Free energy of the spin-½ Ising ferromagnet in a tilted field on the square lattice with axial second neighbours at T = 3

The infinite square lattice with axial second neighbours has a site at each integer (x,y). Bonds join sites that differ by (1,0), (0,1) or (2,0). Each site has Pauli matrices X, Y, Z, and H is the sum of −ZᵢZⱼ over bonds and −Xᵢ − Zᵢ over sites. Bound f = −T ln tr e^(−H/T) per site.

Bounds are rounded outwards (lower ones down, upper ones up). Gaps and their scale Δ come from the printed numbers, and Δ is rounded up.

Cover the lattice with copies of a tile of N sites. The product of their Gibbs states gives Nf ≤ −T ln tr e^(−H_tile/T) + ⟨cut bonds⟩ (Gibbs–Bogoliubov). For a lower bound, put bonds related by H's symmetries in one class, and divide each coupling in the tile by the share of its class that the tiles keep. H is then the mean of that tiling's symmetric images, and as f is concave in H, Nf is at least the scaled tile's free energy.

The tile 1 = (0,0), 2 = (0,1), repeated by (1,0) and (0,2), has these levels.
on ↑↑, ↑↓, ↓↑, ↓↓, [−3, −1, −1, 0; −1, 1, 0, −1; −1, 0, 1, −1; 0, −1, −1, 1] gives −3.494, −0.110, 1, 2.604
With them unrounded, the trace is e^(1.164653) + e^(0.03664) + e^(−1/3) + e^(−0.86796) ≈ 5.37847, and the cut bonds add −0.78237, so f ≤ −2.9147. It lacks a class of bond, and so gives no lower bound.

The tile 1 = (−1,0), 2 = (0,0), 3 = (1,0), repeated by (3,0) and (0,1), has these levels.
the characteristic polynomial has the factor E⁴ + 4E³ − 22E² − 36E + 9, and the levels are −6.500, −1.609, 1 − √2 (×2), 0.221, 1 + √2 (×2), 3.888
With them unrounded, the trace is e^(2.166606) + e^(0.53639) + 2e^(0.13807) + e^(−0.07378) + 2e^(−0.80474) + e^(−1.2959) ≈ 14.831, and the cut bonds add −1.5633, so f ≤ −3.2178.

The tile 1 = (−2,0), 2 = (−1,0), 3 = (0,0), 4 = (1,0), repeated by (4,0) and (0,1), has these levels.
−9.581, −3.634, −3.494, −2.490, 1 − 2√2, −1.572, −0.110, 0.846, 1 (×2), 1.361, 2.493, 2.604, 1 + 2√2, 4.211, 5.367
With them unrounded, the trace is e^(3.19) + e^(1.21) + e^(1.16) + e^(0.83) + e^(0.61) + … ≈ 42.172, and the cut bonds add −2.3881, so f ≤ −3.4033.

These are the bounds from the most compact tiles found, with times that leave out that search.
N | bonds kept | f ≥ | f ≤ | time
2 | 1 of 6 | – | −2.9147 | 0.01 s
3 | 3 of 9 | – | −3.2178 | <0.01 s
4 | 5 of 12 | – | −3.4033 | <0.01 s
5 | 7 of 15 | – | −3.5232 | 0.01 s
6 | 9 of 18 | −4.1278 | −3.6183 | 0.02 s
7 | 11 of 21 | −4.1278 | −3.6711 | 0.03 s
8 | 14 of 24 | −4.1139 | −3.8023 | 0.08 s
9 | 16 of 27 | −4.1267 | −3.8123 | 0.4 s
10 | 19 of 30 | −4.1157 | −3.8887 | 2 s

Now order the sites by y, then x. Give each a shield, a few earlier sites, and let h be its bonds to earlier sites plus its field. By strong subadditivity, f is at least the mean over sites of ⟨h⟩ − T[S(site and shield) − S(shield)]. Each term alone is at least −T ln λmax(R), where R is e^(−h/T) traced over the site.
(0,0) has the earlier neighbours (−1,0), (−2,0), (0,−1), and R has eigenvalues 2.112 (×3), 2.582 (×4), 4.206. Its shield then grows by (2,−1), (1,−1).
So −3 ln(4.206) gives f ≥ −4.31. The Markov entropy decomposition instead minimizes that mean over density matrices that agree wherever their images under H's symmetries overlap, with shields grown to k sites. Its gap to the best tiling's f ≤ −3.8887 is given relative to Δ = 2.03, the most that the best lower bound lets f lie below −T ln 2.
k | unknown averages | f ≥ | gap/Δ | time
3 | 115 | −4.1083 | 11% | 0.1 s
4 | 449 | −4.1061 | 11% | 2 s
5 | 1005 | −4.1026 | 11% | 60 s

These are some uncertified averages in the density matrices that attain those bounds, with a dash where none of them holds the sites.
average | k = 3 | k = 4 | k = 5
⟨ZZ⟩ on (0,0), (1,0) | 0.930 | 0.932 | 0.936
⟨ZZ⟩ on (0,0), (0,1) | 0.930 | 0.931 | 0.936
⟨ZZ⟩ on (0,0), (2,0) | 0.922 | 0.928 | 0.936
⟨X⟩ on (0,0) | 0.144 | 0.143 | 0.143
⟨Z⟩ on (0,0) | 0.954 | 0.959 | 0.966
⟨ZZ⟩ on (0,0), (2,−1) | 0.932 | 0.927 | 0.936
⟨ZZ⟩ on (−1,0), (0,−1) | 0.978 | 0.975 | 0.935
⟨ZZ⟩ on (−1,0), (2,−1) | – | 0.932 | 0.968
⟨ZZ⟩ on (−2,0), (2,−1) | – | 0.977 | 0.939

For comparison, the high-temperature series −T ln 2 − (5/2)T⁻¹ − 4T⁻² − (197/12)T⁻³ is no bound. It is set beside the bounds on f here.
T | k = 3 ≥ | tiles ≤ | series
12 | −8.667 | −8.515 | −8.563
6 | −5.012 | −4.699 | −4.763
3 | −4.109 | −3.888 | −3.965
3/2 | −4.072 | −4.039 | −9.348
3/4 | −4.072 | −4.050 | −49.878